Is there a gap in a weighted Fredkin chain?

Each site of an infinite chain has the states |u⟩, |d⟩, and H = Σhᵢ, where hᵢ acts on 3 consecutive sites as P₁ + 2P₂ + P₃, with orthogonal projectors on
P₁: |udu⟩ − |uud⟩
P₂: 2|dud⟩ − |udd⟩
P₃: |uuu⟩
Bound Δ, the infimum of the positive spectrum over all finite defects and domain walls between zero-energy states.

All bounds are rounded outwards (lower ones down, upper ones up). The percentage width comes from the printed bounds, as does the percentage after “at least”, which is rounded down.

The moves conserve the count N(d). Up to period 3, the repeating pattern on which no term acts is d.

Upper bounds. H maps a finite defect in such patterns only to other shapes and positions of it, and any positive level among these is at least Δ (z is the Bloch phase per step, tried at ±1). A search of hundreds of defects for low levels gave these examples:
- …ddd u ddd… only hops, in steps of 1. On it 5H = 10 − 4z − 4z⁻¹. At z = 1 this is 2/5.
- …ddd uu ddd… reaches more than 1000 shapes. Keeping 3, 10, 40, 200, 1000 of them, always adding the narrowest neighbour (widths up to 4, 11, 41, 201, 1001), and minimizing ⟨H²⟩/⟨H⟩, which ignores zero modes, gives Δ ≤ 0.439, 0.3100, 0.3099, 0.3099, 0.3099, the last at z = 1.

On 4 sites, h₁+h₂ splits the strings on which it acts into connected classes:
uuuu: 2
uuud uudu uduu: [[3,−1,0], [−1,2,−1], [0,−1,1]]/2, characteristic polynomial (x − 1)(4x² − 8x + 1), eigenvalues (2 − √3)/2, 1, (2 + √3)/2
uudd udud: [[9,−13], [−13,21]]/10, characteristic polynomial 5x² − 15x + 1, eigenvalues (15 − √205)/10, (15 + √205)/10
uddu duud dudu: [[4,0,−8], [0,5,−5], [−8,−5,21]]/10, characteristic polynomial x(5x² − 15x + 6), eigenvalues 0, (15 − √105)/10, (15 + √105)/10
uddd dudd ddud: [[2,−4,0], [−4,10,−4], [0,−4,8]]/5, eigenvalues 0, 6/5, 14/5
duuu: 1

On 5 sites, h₁+h₂+h₃ has these lowest classes:
uuuud uuudu uuduu uduuu: [[5,−1,0,0], [−1,4,−1,0], [0,−1,2,−1], [0,0,−1,3]]/2, characteristic polynomial (x − 2)(2x³ − 10x² + 14x − 5), eigenvalues 0.548, 1.60, 2, 2.85
uuudd uudud uuddu uduud ududu: [[19,−13,0,0,0], [−13,26,0,−5,0], [0,0,9,0,−13], [0,−5,0,10,−5], [0,0,−13,−5,26]]/10, characteristic polynomial 400x⁵ − 3600x⁴ + 10860x³ − 12500x² + 5105x − 429, eigenvalues 0.112, 0.644, 1.21, 3.37, …
uuddd ududd uddud duudd dudud: [[9,−13,0,0,0], [−13,25,−8,0,0], [0,−8,20,0,−8], [0,0,0,9,−13], [0,0,−8,−13,37]]/10, characteristic polynomial 625x⁵ − 6250x⁴ + 20350x³ − 23475x² + 7004x − 356, eigenvalues 0.0637, 0.351, 1.65, 3.46, …
udduu duuud duudu duduu: [[4,0,0,−8], [0,15,−5,0], [0,−5,10,−5], [−8,0,−5,21]]/10, characteristic polynomial 20x⁴ − 100x³ + 149x² − 63x + 2, eigenvalues 0.0345, 0.646, 1.74, 2.58
udddu duddu dduud ddudu: [[4,−8,0,0], [−8,20,0,−8], [0,0,5,−5], [0,−8,−5,21]]/10, characteristic polynomial x(25x³ − 125x² + 164x − 44), eigenvalues 0, 0.360, 1.62, 3.02

Lower bounds. Let εₘ be the least nonzero level of m consecutive terms with open ends. Terms more than 2 apart commute, so their products are ≥ 0, and ‖h‖ ≤ 2. Squaring the block and adding its translates, as Knabe did, then gives Δ ≥ (mεₘ − 2² × 2)/(m − 2), which no length below makes positive. More flexibly, a semidefinite program makes Σᵢⱼhᵢhⱼ/(m − |i − j|) − γΣhᵢ/m + Y⊗1 − 1⊗Y ≥ 0 on the block, where Y acts on the excited states of m − 1 terms, within each class of strings that they connect. Over all translates Y cancels and only distant products are missing, so H² ≥ γH and Δ ≥ γ.
m | largest matrix | εₘ ≥ | in the class of | unknowns in Y | γ | seconds
3 | 5 | 0.0344 | udduu | 17 | fails (≈ −0.87) | 0.03
4 | 9 | 0.00828 | uddduu | 65 | 0.159 | 0.09
5 | 14 | 0.00203 | udddduu | 219 | 0.267 | 0.2
6 | 28 | 0.000504 | uddddduu | 749 | 0.289 | 0.3
7 | 48 | 0.000125 | udddddduu | 2561 | 0.3010 | 5
8 | 90 | 0.00003 | uddddddduu | – | not run | 0.1
9 | 165 | 0.000007 | udddddddduu | – | not run | 0.2

What mattered at m = 6. Each version of that inequality is limited by a worst block state (uncertified), whose products at distance 0, 1, … add up to about the best γ, in units of its energy. With Y = 0 it has <1, 1, 5, 14, 50, 30% of its energy on successive terms, whereas Y forces equal shares.
version | % of its energy in the leading parts of h | products by distance | γ
Y = 0 | P₁: 66, P₂: 20, P₃: 14 | 1.199, −1.432, ≈0, ≈0, ≈0, ≈0 | none
no products beyond distance 2 | P₂: 54, P₁: 45, P₃: 1 | 1.541, −0.779, −0.905 | none
full | P₂: 63, P₁: 37 | 1.629, −1.149, −0.203, 0.005, 0.003, 0.004 | 0.289

So 0.3010 ≤ Δ ≤ 0.3099, a width of 2.9% of the upper bound. The level ε₉ ≤ 0.000008, with ≈0, ≈0, ≈0, <1, 1, 3, 11, 51, 34% of its energy on successive terms, lies at least 99% below Δ: the ends put it inside the bulk gap.